Two-dimensional H in a harmonic well, odd in z: a short moment bootstrap, with its complete proof

An electron moves in the xz plane at distance r from a charge 1 fixed at the origin, and at distance ρ from the z axis. A harmonic trap centred on the origin has frequency 2.5 along z and 0 across. E is the lowest level that is odd in z. In atomic units
  H = −∇²/2 + V, with V = 25z²/8 − 1/r.
A large variational calculation gives E ≈ 2.72253 (computed), and the continuum for this symmetry starts at 3.75. The task is to bound E from both sides without a basis set, by a proof that can be checked by hand.

The configurations are 0 ≤ ρ ≤ r, and V = −1/r + 25r²/8 − 25ρ²/8. The lowest state is unique and has no nodes beyond those that its symmetry forces, so it is χ times a function of r and ρ², where χ = z. As ∇²χ = 0, ∇²(χf) = χΔf, where Δf = ∇²f + 2∇χ·∇f/χ. Then, off the axis,
  |∇r|² = 1, |∇ρ|² = 1, ∇r·∇ρ = ρ/r, Δr = 3/r, Δρ = 0.

Let ψ be the lowest state, ⟨X⟩ the mean of X with weight |ψ|², and g = ∇ ln(ψ/χ). For any function f, ⟨f(H − E)⟩ = 0, which after integrating by parts reads
  ⟨f|g|²/2 + f(V − E) − Δf/4⟩ = 0.
For any vector field Y, integrating by parts gives
  ⟨Y·g + div Y/2⟩ = 0,
where div includes the weight |χ|², so that div(h∇v) = ∇h·∇v + hΔv. Here Y and ∇f must stay bounded near the charges, have no jumps, and grow at most like a power, so that no boundary term is left. The bootstrap keeps a few of these identities, forgets that they come from a wave function, and allows any probability distribution of the configuration and of g that satisfies them. The bound is the lowest energy of any allowed distribution. An identity that this distribution already satisfies can't improve it alone. One that it violates may not either, if other distributions tie with it. To prove a bound, add the identities with multipliers, so that f and Y become sums, and κ multiplies the virial theorem, ⟨|g|²/2 − V′/2⟩ = 0, where V′ is the derivative of V with respect to a dilation, which multiplies each term by its degree in length. Completing the square in g gives
  ⟨f(V − E) − κV′/2 − Δf/4 + div Y/2 − |Y|²/(2(f + κ))⟩ ≤ 0, provided that f ≥ 0 and f + κ ≥ 0.
So if the function in these brackets is nowhere negative with E₀ in place of E, then (E − E₀)⟨f⟩ ≥ 0, and E ≥ E₀. “Proved” means that this was verified rigorously for all configurations by Bernstein subdivision. Proved bounds are rounded outwards, the window comes from the printed bounds, and its percentage is rounded up. Limits are for ε → 0⁺, and a vanishing probability can still add to a mean that is large there. The distributions are rounded, so they meet even the kept identities only to within about 3% of their terms.

Each round scans a list of 11 simple identities for single additions, taking each f with its matching Y. It also looks for groups, by adding all the identities up to some degree and, if they gain, dropping the least useful in turn. It sets aside additions that gain too little, are numerically doubtful, or would bring more than 6 new identities or 9 in all. Of the rest it keeps the one with the largest estimate of ln(old gap/new gap)/(n + 1), even if another has a better bound. Here n is the number of identities added, and the gap is to the computed E. Any other additions shown are picked afterwards, and only if their bounds are worse and don't nearly tie.

Start with (1) and (2):
  (1) f = 1: ⟨|g|²⟩/2 − ⟨1/r⟩ + 25⟨r²⟩/8 − 25⟨ρ²⟩/8 − E = 0.
  (2) Y = ∇r: ⟨∇r·g⟩ + 3⟨1/r⟩/2 = 0.
With f = 1 and Y = 0.7∇r, E ≥ −0.3 is proved.

Round 1. Some of the candidate identities:
  (3) f = r²: ⟨r²|g|²⟩/2 − 2 − ⟨r⟩ + 25⟨r⁴⟩/8 − 25⟨r²ρ²⟩/8 − E⟨r²⟩ = 0.
  (4) Y = r²∇r: ⟨r²∇r·g⟩ + 5⟨r⟩/2 = 0.
  (5) Y = ρ∇ρ: ⟨ρ∇ρ·g⟩ + 1/2 = 0.
  (6) f = r: ⟨r|g|²⟩/2 − 3⟨1/r⟩/4 − 1 + 25⟨r³⟩/8 − 25⟨rρ²⟩/8 − E⟨r⟩ = 0.
  (7) f = ρ²: ⟨ρ²|g|²⟩/2 − 1/2 − ⟨ρ²/r⟩ + 25⟨r²ρ²⟩/8 − 25⟨ρ⁴⟩/8 − E⟨ρ²⟩ = 0.
  (8) Y = ρ²∇r: ⟨ρ²∇r·g⟩ + 5⟨ρ²/r⟩/2 = 0.
  (9) Y = r∇r: ⟨r∇r·g⟩ + 2 = 0.
  (10) The virial theorem, from ⟨[H, G]⟩ = 0 for the generator G of dilations: ⟨|g|²⟩/2 − ⟨1/r⟩/2 − 25⟨r²⟩/8 + 25⟨ρ²⟩/8 = 0.
Adding identities to those kept so far would give (computed):
  (3) and (4): no gain (meaning under about 1% of what is left to gain)
  (7) and (8): E ≥ −0.11
  (5), (6) and (9): E ≥ 2.40
  (10): no gain
Keep (5), (6) and (9). Leaving one of them out would give, for example (computed):
  (5) and (6) alone: E ≥ −0.15
  (6) and (9) alone: no gain
With f = 1 and Y = (0.7 + 2r)∇r − 2ρ∇ρ, E ≥ 2.39 is proved.

Round 2. Some of the candidate identities:
  (11) Y = rρ∇ρ: ⟨rρ∇ρ·g⟩ + ⟨r⟩/2 + ⟨ρ²/r⟩/2 = 0.
Adding identities to those kept so far would give (computed):
  (4), (7), (10) and (11): E ≥ 2.71
  (10): no gain
  (7) and (8): no gain
Keep (4), (7), (10) and (11). Leaving one of them out would give, for example (computed):
  (7), (10) and (11) alone: no gain
  (4), (7) and (11) alone: E ≥ 2.68
With none left out, the optimum is near f = 1 + 0.985r, Y = (1.24 + 2.37r + 2.46r²)∇r + (−0.946ρ − 2.46rρ)∇ρ and κ = 0.217. The best bound proved along the way, by Bernstein subdivision, is E ≥ 2.7058, with f = 1 + 0.984r, Y = (1.239 + 2.37r + 2.46r²)∇r + (−0.948ρ − 2.46rρ)∇ρ and κ = 0.22.

No short proof is found for E₀ = 2.705, so settle for E₀ = 2.7. Try larger and larger scales for the multipliers, rounding them to whole numbers one at a time and optimizing the rest again. The shortest proof found has f = 80 + 79r, Y = (99 + 190r + 197r²)∇r + (−77ρ − 197rρ)∇ρ and κ = 17. Then
  Δf = 237/r
  div Y = 297/r + 683 + 788r − 197ρ²/r
  |Y|² = (99 + 190r + 197r²)² + (−77ρ − 197rρ)² + 2ρ(99 + 190r + 197r²)(−77ρ − 197rρ)/r
  U = f(V − E₀) − κV′/2 − Δf/4 + div Y/2 = 0.75/r + 46.5 + 180.7r − 98.5ρ²/r + 196.875r² − 196.875ρ² + 246.875r³ − 246.875rρ²
No term of f or of f + κ is negative, so it remains to show that 2(f + κ)U ≥ |Y|². Multiply by D = 20r, which is positive:
  2DU = 30 + 1860r + 7228r² − 3940ρ² + 7875r³ − 7875rρ² + 9875r⁴ − 9875r²ρ²
  D|Y|² = 196020r + 752400r² − 304920ρ² + 1502120r³ − 1246740rρ² + 1497200r⁴ − 1497200r²ρ² + 776180r⁵ − 776180r³ρ²
  N = D(2(f + κ)U − |Y|²) = 2910 − 13230r + 95656r² − 77260ρ² − 167233r³ + 171605rρ² + 82800r⁴ − 82800r²ρ² + 3945r⁵ − 3945r³ρ²
Put ρ = r − rv, with r ≥ 0 and 0 ≤ v ≤ 1. Then
  N = 2910 − 13230r + 18396r² + 4372r³ + 154520r²v − 343210r³v − 77260r²v² + 165600r⁴v + 171605r³v² + 7890r⁵v − 82800r⁴v² − 3945r⁵v²
    Its terms come closest to cancelling near r = 0.92, v = 1, so try simple squares, including some that are small there, and choose among them by linear programming:
    = 3(1 − r)²(1 − v)(229 + 27600r²v + 1315r³v) + 30000r²v(1 − r)² + 1100r²v(6 − 7r)² + 315v(3 − 7r + 4r²)² + 247(1 − v)(3 − 8r)² + 5r²v(200 + 789r)(v − r)² + 5r²(1 − v)³(292 + 789r) + 75v + 441r² + 427r³ + 320r³v + 1160r²v² + 750r⁴v + 115r³v² + 460r²v³
In the final forms, every term is a product of squares and of factors that are nonnegative in the allowed ranges, so N ≥ 0 everywhere, and E ≥ 2.7.

For an upper bound, try ψ = χP exp(−S), with S = αr and P a polynomial. With the parameters optimized (computed), a constant polynomial gives 3.3143. Add up to three more terms, one at a time, for as long as each closes at least 5% of the gap to the computed E and leaves the working short.
For the first of them, eight candidates are tried. The best, and a few of those that do clearly worse, would give:
  r³: 3.0406
  r²: 2.9719
  r² − ρ²: 3.0694
Keep r².
The other seven are tried for the next term, and are listed in the same way:
  r⁴: 2.9620
  r: 2.9717
  r³: 2.9607
  ρ⁴: 2.7929
Keep ρ⁴.
The other six are tried for the next term, and are listed in the same way:
  ρ²: 2.7927
  r: 2.7876
  r⁴: 2.7646
Keep r⁴.

Take S = 4r and P = 2 + 15r² + 18ρ⁴ − 3r⁴. By the variational principle E ≤ ⟨WP² + |∇P|²/2⟩/⟨P²⟩, where ⟨X⟩ is now the mean of X with weight |χ|² exp(−2S). Here
  W = V + ΔS/2 − |∇S|²/2 = 5/r − 8 + 25r²/8 − 25ρ²/8
  P² = 4 + 60r² + 213r⁴ + 72ρ⁴ − 90r⁶ + 540r²ρ⁴ + 9r⁸ − 108r⁴ρ⁴ + 324ρ⁸
  |∇P|²/2 = 450r² − 360r⁴ + 2160ρ⁴ + 72r⁶ − 864r²ρ⁴ + 2592ρ⁶
Averaged over directions with weight |χ|², ρ² → r²/4, ρ⁴ → r⁴/8, ρ⁶ → 5r⁶/64, ρ⁸ → 7r⁸/128 and ρ¹⁰ → 21r¹⁰/512. The radial integral has the weight r³, with r from 0 to ∞. Every integrand is then a polynomial times an exponential, and ∫rⁿ exp(−kr) = n!/kⁿ⁺¹.
With the exact means, ⟨P²⟩ ≈ 68.3280 and ⟨WP² + |∇P|²/2⟩ ≈ 189.014, which proves E ≤ 2.7663.

Together, 2.7 ≤ E ≤ 2.7663, a window of 0.0663. The continuum for this symmetry starts at 3.75, so the state is bound, and the window is at most 6.8% of its binding energy.